Local energies for the spin-1/2 XXZ model on a graph of six sites and ten bonds

The bonds ⟨ij⟩ are 1–2, 1–3, 2–3, 2–4, 2–5, 3–4, 3–5, 4–5, 4–6, 5–6. H = Σ J [Δ SᵢᶻSⱼᶻ − SᵢˣSⱼˣ − SᵢʸSⱼʸ], in the sector whose total Sᶻ is N below its maximum. Enclose the lowest eigenvalue E₀ for
  (a) N = 2; J = 4; Δ = 1
  (b) N = 2; J = 4; Δ = −1/2
  (c) N = 2; J = 4; Δ = 0

Bounds are rounded outwards (lower ones down, upper ones up). Percentages come from the rounded numbers as printed.

(a) No off-diagonal element is positive, so by Perron–Frobenius some ground state is nonnegative and has every symmetry. Up to the site permutations (1 6)(2 4 3 5) and (2 3), the amplitudes (with their weights) are ψ₁ on ↓↓↑↑↑↑ (4), ψ₂ on ↓↑↑↓↑↑ (4), ψ₃ on ↓↑↑↑↑↓ (1), ψ₄ on ↑↓↓↑↑↑ (2), ψ₅ on ↑↓↑↓↑↑ (4). The weight w counts the configurations that share an amplitude. H is symmetric for the squared norm Σ wψ², and ⟨H⟩ = Σ wψ(Hψ)/Σ wψ². On the amplitudes, H acts as
  (Hψ)₁ = −4ψ₂ − 2ψ₄
  (Hψ)₂ = −4ψ₁ − 4ψ₂ − 2ψ₃ − 4ψ₅
  (Hψ)₃ = −8ψ₂ + 2ψ₃
  (Hψ)₄ = −4ψ₁ − 2ψ₄ − 8ψ₅
  (Hψ)₅ = −4ψ₂ − 4ψ₄ − 6ψ₅
The row sums are −6, −14, −6, −14, −14, so E₀ ≥ −14 (Gershgorin).

For any positive ψ, the lowest level is a weighted average of the entry-by-entry ratios Hψ/ψ, as the overlap of ψ with that nonnegative ground state shows. So the least ratio is a lower bound (Barta), while ⟨H⟩ is an upper bound. ψ = (2, 4, 3, 5, 5) gives Hψ = (−26, −50, −26, −58, −66), with ratios of about −13, −12.5, −8.67, −11.6, −13.2. The least gives E₀ ≥ −66/5 = −13.2, and ⟨H⟩ = (−208 − 800 − 78 − 580 − 1320)/(16 + 64 + 9 + 50 + 100) = −2986/239 ≤ −12.4937.

ψ = (5, 9, 5, 11, 12) gives Hψ = (−58, −114, −62, −138, −152), with ratios of about −11.6, −12.67, −12.4, −12.55, −12.67. The least gives E₀ ≥ −38/3 ≥ −12.6667, and ⟨H⟩ = (−1160 − 4104 − 310 − 3036 − 7296)/(100 + 324 + 25 + 242 + 576) ≤ −12.5540.

ψ = (31, 60, 33, 73, 81) gives Hψ = (−386, −754, −414, −918, −1018), with ratios of about −12.45, −12.57, −12.55, −12.58, −12.57. The least gives E₀ ≥ −918/73 ≥ −12.5754, and ⟨H⟩ = (−47864 − 180960 − 13662 − 134028 − 329832)/(3844 + 14400 + 1089 + 10658 + 26244) ≤ −12.5606.

Hence −12.5754 ≤ E₀ ≤ −12.5606, a gap of 0.14% of the trial energy's depth below the best unsymmetrized configuration (at −2). Numerically (uncertified) E₀ ≈ −12.5607, so the lower bound has over 99% of the slack.

(b) Now
  (Hψ)₁ = −3ψ₁ − 4ψ₂ − 2ψ₄
  (Hψ)₂ = −4ψ₁ − ψ₂ − 2ψ₃ − 4ψ₅
  (Hψ)₃ = −8ψ₂ − ψ₃
  (Hψ)₄ = −4ψ₁ + ψ₄ − 8ψ₅
  (Hψ)₅ = −4ψ₂ − 4ψ₄ − 3ψ₅
The row sums are −9, −11, −9, −11, −11, so E₀ ≥ −11.

ψ = (13, 16, 14, 17, 18) gives Hψ = (−137, −168, −142, −179, −186), with ratios of about −10.54, −10.5, −10.14, −10.53, −10.33. The least gives E₀ ≥ −137/13 ≥ −10.5385, and ⟨H⟩ = (−7124 − 10752 − 1988 − 6086 − 13392)/(676 + 1024 + 196 + 578 + 1296) ≤ −10.4355.

ψ = (38, 46, 39, 49, 51) gives Hψ = (−396, −480, −407, −511, −533), with ratios of about −10.42, −10.43, −10.44, −10.43, −10.45. The least gives E₀ ≥ −533/51 ≥ −10.4510, and ⟨H⟩ = (−60192 − 88320 − 15873 − 50078 − 108732)/(5776 + 8464 + 1521 + 4802 + 10404) ≤ −10.4367.

Hence −10.4510 ≤ E₀ ≤ −10.4367, a gap of 0.15% of the trial energy's depth below the best unsymmetrized configuration (at −1). Numerically E₀ ≈ −10.4368, so the lower bound has over 99% of the slack.

(c) Now
  (Hψ)₁ = −2ψ₁ − 4ψ₂ − 2ψ₄
  (Hψ)₂ = −4ψ₁ − 2ψ₂ − 2ψ₃ − 4ψ₅
  (Hψ)₃ = −8ψ₂
  (Hψ)₄ = −4ψ₁ − 8ψ₅
  (Hψ)₅ = −4ψ₂ − 4ψ₄ − 4ψ₅
The row sums are −8, −12, −8, −12, −12, so E₀ ≥ −12.

ψ = (3, 4, 3, 5, 5) gives Hψ = (−32, −46, −32, −52, −56), with ratios of about −10.67, −11.5, −10.67, −10.4, −11.2. The least gives E₀ ≥ −23/2 = −11.5, and ⟨H⟩ = (−384 − 736 − 96 − 520 − 1120)/(36 + 64 + 9 + 50 + 100) = −408/37 ≤ −11.0270.

ψ = (11, 16, 12, 18, 19) gives Hψ = (−122, −176, −128, −196, −212), with ratios of about −11.09, −11, −10.67, −10.89, −11.16. The least gives E₀ ≥ −212/19 ≥ −11.1579, and ⟨H⟩ = (−5368 − 11264 − 1536 − 7056 − 16112)/(484 + 1024 + 144 + 648 + 1444) = −5167/468 ≤ −11.0405.

ψ = (51, 74, 54, 83, 89) gives Hψ = (−564, −816, −592, −916, −984), with ratios of about −11.06, −11.03, −10.96, −11.04, −11.06. The least gives E₀ ≥ −188/17 ≥ −11.0589, and ⟨H⟩ = (−115056 − 241536 − 31968 − 152056 − 350304)/(10404 + 21904 + 2916 + 13778 + 31684) ≤ −11.0418.

Hence −11.0589 ≤ E₀ ≤ −11.0418, a gap of 0.15% of the trial energy's depth below the best unsymmetrized configuration (at 0). Numerically E₀ ≈ −11.0419, so the lower bound has over 99% of the slack.